Which occupied and virtual blocks of T1 and T2 matter: 4 electrons in 4 orbitals of dinitrogen trioxide with the three bonds at N3 each 24° out of plane

Dinitrogen trioxide (N₂O₃, SMILES O=N[N+](=O)[O-], with its heavy atoms numbered from the left), with the three bonds at N3 each 24° out of plane. Bond lengths in Å: N2–N3 1.66; N3–O4, N3–O5 1.18. We keep 4 electrons in 4 localized RHF/6-31G orbitals, and freeze the other 34. Filled in the mean field: 1 = σ(N2–N3), 2 = π(N3–O4). Empty: 3 = σ*(N2–N3), 4 = π*(O4–N3–O5).

H = Σ h_pq E_pq + ½ Σ (pq|rs)(E_pq E_rs − δ_qr E_ps), where E_pq = a_p†a_q + b_p†b_q, and a and b annihilate up and down electrons. Our bounds are for this finite model, defined by these rounded integrals, with h_pq = h_qp, (pq|rs) = (qp|rs) = (rs|pq) and all others zero. All energies are in millihartree.
h11 = −2401, h22 = −2016, h33 = −1471, h44 = −1642, h12 = −36, h13 = 253, h14 = 14, h23 = 61, h24 = 104, h34 = 13
(11|11) = 697, (11|22) = 408, (11|33) = 523, (11|44) = 489, (22|22) = 581, (22|33) = 339, (22|44) = 498, (33|33) = 556, (33|44) = 380, (44|44) = 561
(12|12) = 31, (13|13) = 139, (14|14) = 44, (23|23) = 20, (24|24) = 136, (34|34) = 18
(11|12) = 14, (11|13) = −130, (11|14) = 3, (11|23) = 3, (11|24) = −105, (11|34) = 35, (22|12) = −21, (22|13) = −59, (22|14) = −12, (22|23) = −44, (22|24) = 77, (22|34) = 5, (33|12) = 40, (33|13) = 23, (33|14) = −12, (33|23) = 29, (33|24) = −52, (33|34) = 35, (44|12) = −9, (44|13) = −101, (44|14) = −11, (44|23) = −33, (44|24) = −43, (44|34) = 17
(12|13) = 22, (12|14) = −29, (12|23) = 5, (12|24) = −6, (12|34) = 15, (13|14) = −6, (13|23) = 28, (13|24) = 44, (13|34) = −3, (14|23) = 9, (14|24) = −13, (14|34) = −17, (23|24) = −11, (23|34) = −3, (24|34) = −17

We want the energy E of the lowest singlet to within 0.04, using only some blocks of the three-index conditions. A block takes each factor from one class of the mean field's orbitals: occupied (o), {1,2}; virtual (v), {3,4}. The variational 2-RDM (two-electron reduced density matrix) lower bound, or bootstrap, is a semidefinite program. Its unknowns are the one- and two-body moments (expectation values), and it minimizes ⟨H⟩ under conditions that the true state meets. The moments that it finds, the minimizer, need not be those of any state. They can be taken real, and averaged over spin rotations. We start with the sum rules ⟨N⟩ = 4, ⟨E_pq N⟩ = 4⟨E_pq⟩ and ⟨S²⟩ = 0, and with ⟨O†O⟩ ≥ 0 for every O that removes two electrons (the P condition), adds two (Q) or moves one (G). At each step we try further conditions, shortlist them, and from that list keep the cheapest that meets the target, or else the cheapest that gains at least half as much as the best. A new block can be a matrix of its own, or share one with other blocks, which adds the entries between them. If it joins the last matrix that we kept, we count only the rise in cost.

For orbital 1, say, α1 = a1†a1, β1 = b1†b1, α1′ = 1 − α1, n1 = E11, m1 = 2 − n1, S1 is its spin, and z1 projects on zero occupation. A configuration lists the number of electrons in each orbital. The upper bound comes from a trial state, here the lowest singlet eigenvector, at −6027.558. Its main configurations, with their weights rounded down, are 2200 95.9%, 2002 1.9%, 0220 0.91%, 1111 0.36%, 2101 0.22%, 2011 0.16%. Numbers are computed in floating point unless they are called proved. Proved bounds are rounded outwards. Unproved energies and gains can be off by 1 in their last digit, as we round them so that they add up. Working uses the printed numbers, an expectation value given without working uses the unrounded moments, and a 0 may be a small number rounded.

Step 1. P, Q and G give −6029.232, which leaves a gap of 1.674. We show a few of the moments, rounded, in units of 10⁻⁴. We mostly pick ones that differ a lot from the trial state's, or that a test below depends on.
moment | meaning | trial state | minimizer
m1m2 | holes in σ(N2–N3) times holes in π(N3–O4) | 74 | 152
m1n3 | holes in σ(N2–N3) times electrons in σ*(N2–N3) | 458 | 515
m1n4 | holes in σ(N2–N3) times electrons in π*(O4–N3–O5) | 105 | 184
n3n4 | electrons in σ*(N2–N3) times electrons in π*(O4–N3–O5) | 74 | 154
E41² | a pair from σ(N2–N3) to π*(O4–N3–O5) | −502 | −739
E12E43 | electrons from π(N3–O4) to σ(N2–N3) and from σ*(N2–N3) to π*(O4–N3–O5) | −206 | −283
E41E32 | electrons from σ(N2–N3) to π*(O4–N3–O5) and from π(N3–O4) to σ*(N2–N3) | 41 | −135
Against the trial state, the minimizer changes the terms of H that move no electrons by +2.43. Among the others, it saves most on moving two electrons from σ(N2–N3) and π(N3–O4) to σ*(N2–N3) and π*(O4–N3–O5) (−1.33), then a pair from σ(N2–N3) to π*(O4–N3–O5) (−1.05), then a pair from σ(N2–N3) to σ*(N2–N3) (−0.93).
With K = n3 + n4 electrons excited, ⟨K(K − 1)⟩/⟨K⟩ would be 1 for double excitations alone. It is 1.00 in the trial state and 1.19 in the minimizer, whose excitations come in larger bunches.

To find the numbered tests, we scan thousands of simple three-index inequalities at the minimizer, and pick a few that it breaks, favouring short ones with a large estimated gain.

Erdahl's T2 condition is ⟨O†O + OO†⟩ ≥ 0 for any sum O of products of a creator followed by two annihilators. The three-body terms cancel.
(1) This tests the amplitude for moving a pair from σ(N2–N3) to π*(O4–N3–O5) with the T2 operators u = E41a3, v = E42a3 and w = E14a3, writing (u,v) for ⟨u†v + vu†⟩.
(u,u) = ⟨n3 − ½ m1n3 + ½ m1n4 − ½ n3n4 − 2 S1·S4⟩ = 306 − ½(515) + ½(184) − ½(154) − 2(19) = 25.5
(v,v) = ⟨n3 − ½ m2n3 + ½ m2n4 − ½ n3n4 − 2 S2·S4⟩ = 306 − ½(178) + ½(944) − ½(154) − 2(−41) = 694
(w,w) = ⟨2 − m1 − n3 − n4 + ½ m1n3 + ½ m1n4 + ½ n3n4 − 2 S1·S4⟩ = 20000 − 306 − 306 − 525 + ½(515) + ½(184) + ½(154) − 2(19) = 19251.5
(u,v) = ⟨½ E21n3 + E41E24⟩ = ½(−33) + (−74) = −90.5
(u,w) = ⟨E41²⟩ = −739
(v,w) = ⟨E41E42⟩ = 371
For O = 20u + 2v + w, (O,O) = 400(25.5) + 4(694) + 19251.5 + 80(−90.5) + 40(−739) + 4(371) = −3088.5, which is impossible. The trial state gives 17800.

T1 is like T2, but for products of three annihilators.
(2) This tests the amplitude for moving two electrons from π(N3–O4) and σ*(N2–N3) to σ(N2–N3) and π*(O4–N3–O5) with the T1 operators u = b1a2a4, v = a1b2a3 and w = a2b2a3.
(u,u) = ⟨β1α2α4 + β1′α2′α4′⟩ = ⟨½ n4 + ¼ m1m2 − ¼ m1n4 − ¼ m2n4 − ⅓ S1·S2 − ⅓ S1·S4 + ⅓ S2·S4⟩ = ½(525) + ¼(152) − ¼(184) − ¼(944) − ⅓(−34) − ⅓(19) + ⅓(−41) ≈ 9.8
(v,v) = ⟨α1β2α3 + α1′β2′α3′⟩ = ⟨½ n3 + ¼ m1m2 − ¼ m1n3 − ¼ m2n3 − ⅓ S1·S2 + ⅓ S1·S3 − ⅓ S2·S3⟩ = ½(306) + ¼(152) − ¼(515) − ¼(178) − ⅓(−34) + ⅓(−32) − ⅓(13) ≈ 14.1
(w,w) = ⟨α2β2α3 + α2′β2′α3′⟩ = ⟨½ n3 + z2 − ½ m2n3⟩ = ½(306) + 222 − ½(178) = 286
(u,v) = 0
(u,w) = ⟨−a4†b1†b2a3⟩ = ⟨−⅓ E12E43 − ⅙ E42E13⟩ = −⅓(−283) − ⅙(246) ≈ 53
(v,w) = ⟨−a2†a1β2′ + a2†a1α3⟩ = ⟨−½ m2E21 + ⅙ E21n3 − ⅙ E31E23⟩ = −½(82) + ⅙(−33) − ⅙(9) = −48
For O = 7u − 5v − 2w, (O,O) = 49(9.8) + 25(14.1) + 4(286) − 70(0) − 28(53) + 20(−48) ≈ −467, which is impossible. The trial state gives 228.

A condition's cost is its number of Lagrange multipliers: one for an equation or inequality, and r(r + 1)/2 for each spin block with r rows, which makes 424 for P, Q and G. Its least eigenvalue is that of its matrix at the current minimizer, in the moments' units, with a row for each distinct product of operators. Its gain is the rise in the bound when we add it and solve again.
condition | cost | least eigenvalue | gain
T1 on ooo | 3 | 9618 | 0.000
T1 on oov | 39 | −16 | 0.512
T1 on ovv | 39 | −10 | 0.222
T1 on vvv | 3 | 9621 | 0.000
T2 on o†oo | 39 | 8.2 | 0.000
T2 on o†ov | 172 | −15 | 0.512
T2 on o†vv | 39 | 9612 | 0.000
T2 on v†oo | 39 | 9606 | 0.000
T2 on v†ov | 172 | −11 | 0.223
T2 on v†vv | 39 | 11 | 0.000
We keep T1 on oov, and the gap falls to 1.162.

Step 2.
moment | meaning | trial state | minimizer
m1m2 | holes in σ(N2–N3) times holes in π(N3–O4) | 74 | 187
m2n3 | holes in π(N3–O4) times electrons in σ*(N2–N3) | 120 | 220
m2n4 | holes in π(N3–O4) times electrons in π*(O4–N3–O5) | 896 | 935
n3n4 | electrons in σ*(N2–N3) times electrons in π*(O4–N3–O5) | 74 | 190
E31E42 | electrons from σ(N2–N3) to σ*(N2–N3) and from π(N3–O4) to π*(O4–N3–O5) | −1050 | −1170
⟨K(K − 1)⟩/⟨K⟩ is 1.28, against 1.00 in the trial state.

(3) This tests the amplitude for moving an electron from π(N3–O4) to π*(O4–N3–O5) with the T1 operators u = b2a3a4, v = a1a2b4 and w = a2b2a3.
(u,u) = ⟨β2α3α4 + β2′α3′α4′⟩ = ⟨½ m2 − ¼ m2n3 − ¼ m2n4 + ¼ n3n4 − ⅓ S2·S3 − ⅓ S2·S4 + ⅓ S3·S4⟩ = 16
(v,v) = ⟨α1α2β4 + α1′α2′β4′⟩ = ⟨½ n4 + ¼ m1m2 − ¼ m1n4 − ¼ m2n4 + ⅓ S1·S2 − ⅓ S1·S4 − ⅓ S2·S4⟩ = 16
(w,w) = ⟨α2β2α3 + α2′β2′α3′⟩ = ⟨½ n3 + z2 − ½ m2n3⟩ = 267
(u,v) = 0
(u,w) = ⟨−a4†a2β2′ + a4†a2α3⟩ = ⟨−½ E42m2 + ⅙ E42n3 − ⅙ E32E43⟩ = −72
(v,w) = ⟨a1†b4†b2a3⟩ = ⟨⅙ E12E43 + ⅓ E42E13⟩ = 42
For O = 3u − 2v + w, (O,O) = 9(16) + 4(16) + 267 − 12(0) + 6(−72) − 4(42) = −125, which is impossible. The trial state gives 31.

From here on we list a block on its own only if its least eigenvalue is negative, and among the six lowest for single blocks. We try only a few shared matrices: up to five that add a block to the last matrix that we kept and, from step 3, up to two that pair new blocks of the other type, T1 or T2. Where there are more to choose from, we compare their least eigenvalues, and favour low ones. We solve with 12 conditions, and list 5.
condition | cost | least eigenvalue | gain
T1 on ovv | 39 | −3.3 | 0.013
T2 on v†ov | 172 | −3.1 | 0.013
T1 on oov and ooo in one matrix | 19 | −16 | 0.315
T1 on oov and ovv in one matrix | 107 | −24 | 0.764
T1 on oov and vvv in one matrix | 19 | −8.1 | 0.219
The last addition has cut the gain of T1 on ovv from 0.222 to 0.013. We keep T1 on oov and ovv in one matrix, and the gap falls to 0.398.

Step 3. The unit is now 10⁻⁵.
moment | meaning | trial state | minimizer
m1m2 | holes in σ(N2–N3) times holes in π(N3–O4) | 741 | 984
m1n3 | holes in σ(N2–N3) times electrons in σ*(N2–N3) | 4584 | 4822
m1n4 | holes in σ(N2–N3) times electrons in π*(O4–N3–O5) | 1048 | 1252
n3n4 | electrons in σ*(N2–N3) times electrons in π*(O4–N3–O5) | 744 | 963
E31² | a pair from σ(N2–N3) to σ*(N2–N3) | −19383 | −19706

(4) This tests the amplitude for moving an electron from π(N3–O4) to π*(O4–N3–O5) with the T1 operators u = a1a3b4, v = a1a2b4 and w = a1a2b2.
(u,u) = ⟨α1α3β4 + α1′α3′β4′⟩ = ⟨½ m1 − ¼ m1n3 − ¼ m1n4 + ¼ n3n4 + ⅓ S1·S3 − ⅓ S1·S4 − ⅓ S3·S4⟩ = 133
(v,v) = ⟨α1α2β4 + α1′α2′β4′⟩ = ⟨½ n4 + ¼ m1m2 − ¼ m1n4 − ¼ m2n4 + ⅓ S1·S2 − ⅓ S1·S4 − ⅓ S2·S4⟩ = 204
(w,w) = ⟨α1α2β2 + α1′α2′β2′⟩ = ⟨1 − ½ m1 − m2 + z2 + ½ m1m2⟩ = 96051
(u,v) = ⟨−a3†a2α1′ + a3†a2β4⟩ = ⟨−⅙ E32m1 + ⅓ E32n4 − ⅙ E31E12 + ⅙ E42E34⟩ = −30
(u,w) = ⟨a3†b4†b2a2⟩ = ⟨½ E32E42⟩ = 2751
(v,w) = ⟨b4†b2 − b4†b2α1′ − b4†b2α2′⟩ = ⟨½ E42 − ½ E42m2 − ⅓ E42m1 + ⅙ E41E12⟩ = −3578
For O = 16u − 14v − w, (O,O) = 256(133) + 196(204) + 96051 − 448(−30) − 32(2751) + 28(−3578) = −4693, which is impossible. The trial state gives 15977.

We solve with 12 conditions, and list 4.
condition | cost | least eigenvalue | gain
T1 on oov, ovv and ooo in one matrix | 35 | −101 | 0.328
T1 on oov, ovv and vvv in one matrix | 35 | −74 | 0.309
T2 on o†ov and v†oo in one matrix | 355 | −21 | 0.069
T2 on o†vv and v†ov in one matrix | 355 | −20 | 0.063
We keep T1 on oov, ovv and ooo in one matrix, and the gap falls to 0.070.

Step 4.
moment | meaning | trial state | minimizer
m1m2 | holes in σ(N2–N3) times holes in π(N3–O4) | 741 | 706
m2n3 | holes in π(N3–O4) times electrons in σ*(N2–N3) | 1198 | 1157
n3n4 | electrons in σ*(N2–N3) times electrons in π*(O4–N3–O5) | 744 | 707
E31² | a pair from σ(N2–N3) to σ*(N2–N3) | −19383 | −19462
E31E42 | electrons from σ(N2–N3) to σ*(N2–N3) and from π(N3–O4) to π*(O4–N3–O5) | −10503 | −10635
Against the trial state, the minimizer changes the terms of H that move no electrons by +0.173. Among the others, it saves most on moving two electrons from σ(N2–N3) and π(N3–O4) to σ*(N2–N3) and π*(O4–N3–O5) (−0.110), then a pair from σ(N2–N3) to σ*(N2–N3) (−0.110), then a pair from π(N3–O4) to π*(O4–N3–O5) (−0.055).

We solve with 10 conditions, and list 3.
condition | cost | least eigenvalue | gain
T1 on oov, ovv, ooo and vvv in one matrix | 39 | −2.7 | 0.004
T2 on o†ov and v†oo in one matrix | 355 | −0.10 | 0.000
T2 on o†oo and v†ov in one matrix | 355 | 0 | 0.000
We keep T1 on oov, ovv, ooo and vvv in one matrix, and the gap falls to 0.066.

In one more step we solve with 8 conditions, but find none that narrows the gap, so we stop.

T2′ extends T2 by letting each of its two squares add its own single annihilators, on any of the same orbitals, to O.
These four additions cost 220, and fall short of the target. For comparison, P, Q and G would leave 0.066 with all of T1 at a cost of 220, or 0.000 with all of T2′ at a cost of 2928.

For the conditions that we kept, the Lagrange multipliers write H as a constant plus terms with nonnegative expectation values (a sum-of-squares certificate, too long to print). Rounding them and the trial state, checking in exact arithmetic and rounding the result outwards proves −6027.625 ≤ E ≤ −6027.558.
Evaluating the certificate in the trial state shows where the remaining gap is, rounded so as to add up: 0.004 in P, 0.007 in Q, 0.052 in G and 0.003 in T1 on oov, ovv, ooo and vvv in one matrix.